Sums of squares for the gap of the q-deformed AKLT chain at q = 4/3

On an infinite chain with the spin-1 states |+⟩, |0⟩, |−⟩, Ω has amplitudes ⋯A(s₁)A(s₂)⋯, where
A(+) = [[0,25], [0,0]]
A(0) = [[9,0], [0,−16]]
A(−) = [[0,0], [−12,0]]
In H = Σhᵢ, each h projects 2 adjacent sites on the kernel of their density matrix in Ω. Bound the bulk gap Δ.

All bounds are rounded outwards (lower ones down, upper ones up). The percentage width comes from the printed bounds, as does the percentage after “at least”, which is rounded down.

The entries of A(s₁)A(s₂) give the 2-site states that occur in Ω:
(1,1): −300|+−⟩ + 81|00⟩
(1,2): −400|+0⟩ + 225|0+⟩
(2,1): 192|0−⟩ − 108|−0⟩
(2,2): 256|00⟩ − 300|−+⟩
They span 4 of 9 dimensions. Products of length 2 span all 2×2 matrices and 3 sites have exactly 4 zero-energy states. So on any longer stretch those differ only by their end indices, and Ω is the infinite chain's only one. The range of h, split into the parts P that it does not mix, is the orthogonal complement, spanned by these vectors:
P₁: |++⟩
P₂: |−−⟩
P₃: 9|+0⟩ + 16|0+⟩
P₄: 81|+−⟩ + 300|00⟩ + 256|−+⟩
P₅: 9|0−⟩ + 16|−0⟩

The transfer map E(X) = ΣA(s)XA(s)ᵀ is [[81,625], [144,256]] on X₁₁,X₂₂ and −144 on X₁₂ (likewise transposed). From (x + 144)³(x − 481) = 0 its top eigenvalue is λ = 481, with left eigenvector L = diag(9, 25) and right R = diag(25, 16). The next in modulus is −144, so the correlation length is 0.829.

One site has density matrix [[144,0,0], [0,193,0], [0,0,144]]/481. A single mode Σₓe^(ikx)(Oₓ − ⟨O⟩)Ω is orthogonal to Ω, so Δ is at most its energy f/S, where f and S are the Fourier sums over all x of ⟨O₀†HOₓ⟩ and of the connected Cₓ = ⟨O₀†Oₓ⟩. Cₓ and S come from unrounded values. Leaving out each O that repeats a bound:
O | ⟨O⟩ | C₀, C₁, C₂ | f | k | S | Δ ≤
Sᶻ | 0 | 288/481, −0.389, 0.116 | 0.366 − 0.366 cos k | π | 576/337 | 0.429
|+⟩⟨+| | 144/481 | 0.210, −0.0896, 0.0268 | 0.183 − 0.0766 cos k | π | 0.466 | 0.558
|+⟩⟨0| | 0 | 193/481, −0.0896, 0.0268 | 0.428 − 0.0385 cos k | π | 0.657 | 0.711
|+⟩⟨−| | 0 | 144/481, 0, 0 | 0.522 − 0.0766 cos k | 0 | 144/481 | 1.49
|0⟩⟨+| | 0 | 144/481, −0.0896, 0.0268 | 0.339 − 0.0995 cos k | π | 0.555 | 0.791
|0⟩⟨0| | 193/481 | 0.240, 0.0305, −0.00913 | 0.366 + 0.0595 cos k | π/2 | 0.257 | 1.43
Optimizing a plane wave of one tensor B that replaces the A's on 1, 2, 3, 4, 5 sites (8, 24, 72, 216, 648 parameters, 1 s) gives Δ ≤ 0.429, 0.41266, 0.41245, 0.41244, 0.41244 at k = π.

A short certificate, checked exactly, is M = {h₁,h₂} + 0.43h₁ + 0.43h₂ ≥ 0, with h² = h. The anticommutators have total weight 1 at distance 1, as in H², and farther terms commute and have products ≥ 0. So the translates of M add up to at most H² − 0.14H, and Δ ≥ 0.14.

Lower bounds. Let εₘ be the least nonzero level of m consecutive terms with open ends. Terms more than 1 apart commute, so their products are ≥ 0, and ‖h‖ ≤ 1. Squaring the block and adding its translates, as Knabe did, then gives Δ ≥ (mεₘ − 1)/(m − 1). Gosset and Mozgunov's weights j(m + 1 − j) on the terms give (28/27)(ε₆ − 3/28) at m = 6. More flexibly, a semidefinite program makes Σᵢⱼhᵢhⱼ/(m − |i − j|) − γΣhᵢ/m + Y⊗1 − 1⊗Y ≥ 0 on the block, where Y acts on the excited states of m − 1 terms, within each class of strings that they connect. Over all translates Y cancels and only distant products are missing, so H² ≥ γH and Δ ≥ γ.
m | largest matrix | εₘ ≥ | Knabe | Gosset–Mozgunov | unknowns in Y | γ | seconds
2 | 7 | 0.5727 | 0.1454 | 0.1454 | 5 | 0.1454 | 0.02
3 | 19 | 0.5113 | 0.266 | 0.293 | 59 | 0.377 | 0.04
4 | 51 | 0.4778 | 0.303 | 0.330 | 525 | 0.41147 | 0.2
5 | 141 | 0.4609 | 0.326 | 0.347 | 4407 | 0.41229 | 15
6 | 393 | 0.4492 | 0.339 | 0.354 | – | not run | 0.3

What mattered at m = 4. Each version of that inequality is limited by a worst block state (uncertified), whose products at distance 0, 1, … add up to about the best γ, in units of its energy. With Y = 0 it has 16, 34, 34, 16% of its energy on successive terms (averaged over degenerate states), whereas Y forces equal shares.
version | % of its energy in the leading parts of h | products by distance | γ
Y = 0 | P₄: 22.8, P₃: 21.8, P₅: 21.8, P₁: 16.8, the rest: 16.8 | 1.000, −0.719, 0.040, 0.0001 | 0.321
no products beyond distance 1 | P₄: 27, P₃: 22, P₅: 22, P₁: 14, the rest: 14 (100% in all before rounding) | 1.000, −0.710 | 0.290
full | P₃: 22.0, P₅: 22.0, P₄: 21.2, P₁: 17.4, the rest: 17.4 | 1.000, −0.631, 0.042, 0.0004 | 0.41147
The best trial state puts 16, 16, 22, 24, 22% of its energy in P₁, P₂, P₃, P₄, P₅ (averaged over 3 degenerate ones).

So 0.41229 ≤ Δ ≤ 0.41244, a width of 0.036% of the upper bound. The level ε₆ exceeds Δ by at least 8.9%. A ring of 9 sites has gap 0.442 (uncertified), but these bounds are for the infinite chain.